A moment bootstrap for the infinite-U Hubbard model on the diamond chain at n = 7/9

Spin-½ electrons move on an infinite one-dimensional lattice with sites A, B and C in each cell, and the operators c are projected so that no site is doubly occupied. Each cell's bonds, with the far end's cell offset in brackets, are A–B, A–C, B–A(1), C–A(1). Coordination numbers are 4 for A, and 2 for B and C.

  H = −Σ_bonds t T_ij,

with T_ij = Σ_σ (c†_iσ c_jσ + h.c.) and n_i = n_i↑ + n_i↓. Here t = 1. There are n = 7/9 electrons per site, or 7/3 per cell, and e is the ground-state energy per site. Which families of operators raise the lower bound on e most?

Bounds on e are rounded outwards (lower ones down, upper ones up). Gaps and percentages come from the rounded bounds.

For any operators O_a, the matrix ⟨O_a† O_b⟩ is positive semidefinite. The expectation values (moments) of a ground state averaged over the symmetries of H obey this. So the least energy of all symmetric moments that do, and that have the given density, is a lower bound, which a sum of squares certifies. Sites are named by position, so B1 is site B of cell 1. The equations of motion
  [c↑(A1), H] = −[c↑(B0) + c↑(C0) + c↑(B1) + c↑(C1)] + 0.5 n(A1) [c↑(B0) + c↑(C0) + c↑(B1) + c↑(C1)] − (S(A1)·σ [c(B0) + c(C0) + c(B1) + c(C1)])↑,
  [c↑(B0), H] = −[c↑(A0) + c↑(A1)] + 0.5 n(B0) [c↑(A0) + c↑(A1)] − (S(B0)·σ [c(A0) + c(A1)])↑
suggest which O to try, with S_i the spin at i and σ the Pauli matrices.

Positive density matrices on single bonds, kept throughout, give e ≥ −0.6286. At that optimum the amplitudes g = ⟨c†_i↑ c_j↑⟩ around site A have Σg² = 4 × 0.118² ≈ 0.056, within Pauli's limit ⟨n↑⟩(1 − ⟨n↑⟩) = 0.333 × 0.667 ≈ 0.222. Operators are taken from windows: those of radius 0 to 5, counted in bonds, around the sites A0 B0 hold 2, 6, 9, 12, 15 and 18 sites. Taking as O every c_i and c†_i in the largest window gains nothing at this precision. That optimum has Σg² = 4 × 0.118² ≈ 0.056. The site is empty, spin up or spin down with probabilities 0.333, 0.3335 and 0.3335, and Cauchy–Schwarz limits Σg² to 0.333 × 0.3335 ≈ 0.111.

Upper bounds come from trial states. Uncorrelated sites, filled at random, have energy 0. A Fermi sea with one fixed spin direction on each site (a net spin of 0.39 per site) gives e ≤ −0.5197. A matrix-product state of bond dimension 16 gives e ≤ −0.5197, with Sᶻ = 7/6 per cell. A gap is the distance from a lower bound to −0.5197, relative to the energy 0.5197 gained over the uncorrelated sites.

Each round now tries every remaining family and keeps the best. One-site operators fill the window of radius 4, and the others that of radius 3, which has 14 bonds. Here a pair i, j is a bond; a triple i, j, k is any three connected sites; l is two bonds from i; ñ_i = n_i − 2/3. Adjoints and all spin components are included. The 5-site ρ is the density matrix of the sites A0 B0 C0 A1 B1. A ground state also has ⟨[H, O]⟩ = 0, which is tried for number-conserving O of low degree whose equation needs no new moments. Each entry is the rise of the rounded lower bound, in percent of the distance 0.1089 from −0.6286 to the upper bound, and 0 stands for anything under 0.05.
family | new moments at first | round 1 | round 2 | round 3 | round 4 | round 5 | round 6
{n_i, S_i, c†_i c_j} | 145 | 54.0 | kept | kept | kept | kept | kept
c_i c_j | 38 | 0 | 1.4 | 0 | 0 | 0 | 0
ñ_i c_j | 109 | 2.0 | 1.6 | 0 | 1.4 | kept | kept
S_i c_j | 162 | 50.2 | 6.6 | 4.6 | kept | kept | kept
S_i S_j | 52 | 0 | 0 | 0.3 | 0.5 | 0.2 | 0.3
c_i c_j c_k | 327 | 0 | 0 | 0 | 0.1 | 0 | 0
c_i c_l | 76 | 0 | 0 | 0 | 0 | 0 | 0
S_i S_l | 91 | 0 | 0 | 0.6 | 1.3 | 1.1 | kept
5-site ρ | 523 | 47.8 | 20.4 | kept | kept | kept | kept
⟨[H, O]⟩ = 0 | 0 | no equations | 0 | 1.7 | 0.6 | 0.4 | 0.2
Once 5-site ρ is in, the gain from ⟨[H, O]⟩ = 0 grows from 0% to 1.7%. Once S_i c_j is in, the gain from ñ_i c_j grows from 0% to 1.4%. Most of what S_i c_j offered in round 1 is also supplied by {n_i, S_i, c†_i c_j}.

In the ladder each row adds to those above it. The last columns are some uncertified means at one optimum. Sums and limits use their unrounded values.
added | moments | largest matrix | seconds for this solve alone | lower bound | gap | T_ij | S_i·S_j | Σg² | its Cauchy–Schwarz limit
bonds only | 5 | 2 | <0.1 | −0.6286 | 21% | 0.471 | −0.170 | 0.056 | 0.111
c_i | 26 | 18 | <0.1 | −0.6286 | 21% | 0.471 | −0.154 | 0.056 | 0.111
{n_i, S_i, c†_i c_j} | 171 | 44 | <0.1 | −0.5698 | 9.6% | 0.427 | −0.029 | 0.046 | 0.110
5-site ρ | 651 | 44 | 0.6 | −0.5476 | 5.4% | 0.411 | 0.055 | 0.042 | 0.110
S_i c_j | 767 | 46 | 0.8 | −0.5426 | 4.4% | 0.407 | 0.040 | 0.041 | 0.110
ñ_i c_j | 907 | 74 | 1 | −0.5411 | 4.1% | 0.406 | 0.041 | 0.041 | 0.110
S_i S_l | 1053 | 74 | 2 | −0.5399 | 3.9% | 0.405 | 0.046 | 0.041 | 0.110
S_i S_j | 1211 | 77 | 1 | −0.5396 | 3.8% | 0.405 | 0.045 | 0.041 | 0.110
all the others at once | 1545 | 77 | 4 | −0.5393 | 3.8% | 0.404 | 0.048 | 0.041 | 0.110

From the bound −0.5396 after round 6, leaving out 5-site ρ costs 0.0131; S_i c_j costs 0.0069; c_i costs 0.0068; {n_i, S_i, c†_i c_j} costs 0.0025; S_i S_l costs 0.0013; ñ_i c_j costs 0.0010; S_i S_j costs 0.0003.

Result: −0.5393 ≤ e ≤ −0.5197, a gap of 3.8%.